Nucleation of superconductivity in a film in a stepped magnetic field

The linearized Ginzburg–Landau operator H = −∂²/∂x² + (−i∂/∂y − A(x))² + V(x) acts in the continuum strip, with ∂ψ/∂x = 0 at x = 0 and ∂ψ/∂x = −½ψ at x = 3. The field B = A′ is 0 for 0 < x < 1 and 2 for 1 < x < 3, and A(0) = 0. V is 0.5 for 1 < x < 3, and otherwise 0. Enclose E, the bottom of the spectrum.

Bounds are rounded outwards (lower ones down, upper ones up), and the least values of G and the parabolas' minima are rounded down. Gaps come from the printed numbers.

Here A = 0 and 2x − 2 in turn. For ψ = e^(iky)f(x), the potential for f is (A − k)² + V, with lowest level E(k).

From above, take f = 55 − 12x − 4x² on 0 < x < 2.5, and 0 elsewhere.
x | ∫f² | ∫f′² | ∫Af² | ∫A²f²
0 to 1 | 34403/15 | 784/3 | 0 | 0
1 to 2.5 | 8523/10 | 1032 | 2727/4 | 59697/70
The best k is ⟨A⟩ ≈ 0.2167, with energy 0.4111 + 0.2711 − 0.0470 + 0.1355 (the last from V), so E ≤ 0.771.

At k = 0.1, for any continuous F, expanding ∫(f′ + Ff)² ≥ 0 bounds E(k) by the least of G = F′ − F² + (A − 0.1)² + V.
x | F | G | least
0 to 0.25 | 0.56x | 0.57 − 0.3136x² | 0.550
0.25 to 0.5 | −0.02 + 0.64x | 0.6496 + 0.0256x − 0.4096x² | 0.560
0.5 to 0.75 | −0.1 + 0.8x | 0.8 + 0.16x − 0.64x² | 0.560
0.75 to 1 | −0.37 + 1.16x | 1.0331 + 0.8584x − 1.3456x² | 0.545
1 to 1.25 | −0.13 + 0.92x | 5.8131 − 8.1608x + 3.1536x² | 0.539
1.25 to 1.5 | −0.13 + 0.92x | 5.8131 − 8.1608x + 3.1536x² | 0.533
1.5 to 1.75 | 0.05 + 0.8x | 5.7075 − 8.48x + 3.36x² | 0.547
1.75 to 2 | 1.1 + 0.2x | 3.9 − 8.84x + 3.96x² | 0.557
2 to 2.25 | 4.14 − 1.32x | −13.5496 + 2.5296x + 2.2576x² | 0.540
2.25 to 2.5 | 10.98 − 4.36x | −120.0104 + 87.3456x − 15.0096x² | 0.531
2.5 to 2.75 | 19.88 − 7.92x | −398.2244 + 306.4992x − 58.7264x² | 0.530
2.75 to 3 | 12.07 − 5.08x | −145.8549 + 114.2312x − 21.8064x² | 0.581
The boundary terms have the right sign, as F(0) = 0 ≥ 0 and F(3) = −3.17 ≤ 0.5, so E(0.1) ≥ 0.530, against an uncertified estimate of 0.664.

A ranges from 0 to 4, and beyond those k the potential only rises. In between, E(k) − k² is a minimum of functions linear in k, so it's concave and lies above its chords. Fine step potentials bound E(k) at each node:
k | E(k) ≥ | parabola below E back to the last node (rounded) | its minimum
0 | 0.677 | – | –
0.2 | 0.668 | k² − 0.2450k + 0.6770 | 0.661 at 0.12
0.6 | 0.856 | k² − 0.3300k + 0.6940 | 0.668 at 0.2
2 | 2.128 | k² − 1.6914k + 1.5109 | 0.795 at 0.85
4 | 3.196 | k² − 5.4660k + 9.0600 | 1.590 at 2.73
The weakest stretch, 0 to 0.2, gives E ≥ 0.661.

Finite elements at k = 0.126 give E ≤ 0.663226. Adding nodes where the bound is weakest, with each E(k) bounded to five places:
nodes | weakest k | lower | gap/max abs(B) | seconds
2 | 1.69 | −2.2 | 1.4 | 0.05
4 | 0.15 | 0.6546 | 0.0043 | 0.09
7 | 0.13 | 0.663184 | 2.1e-5 | 0.1
With 7 nodes, the parabolas stay above the unrounded upper bound outside [0.12, 0.14], so any minimizing k lies there.

At k = 0.126, ⟨x⟩ ≈ 0.62, ⟨(A − k)²⟩ ≈ 0.123 and E″ ≈ 1.8, and the regions hold 0.8053 and 0.1947 of the state (uncertified).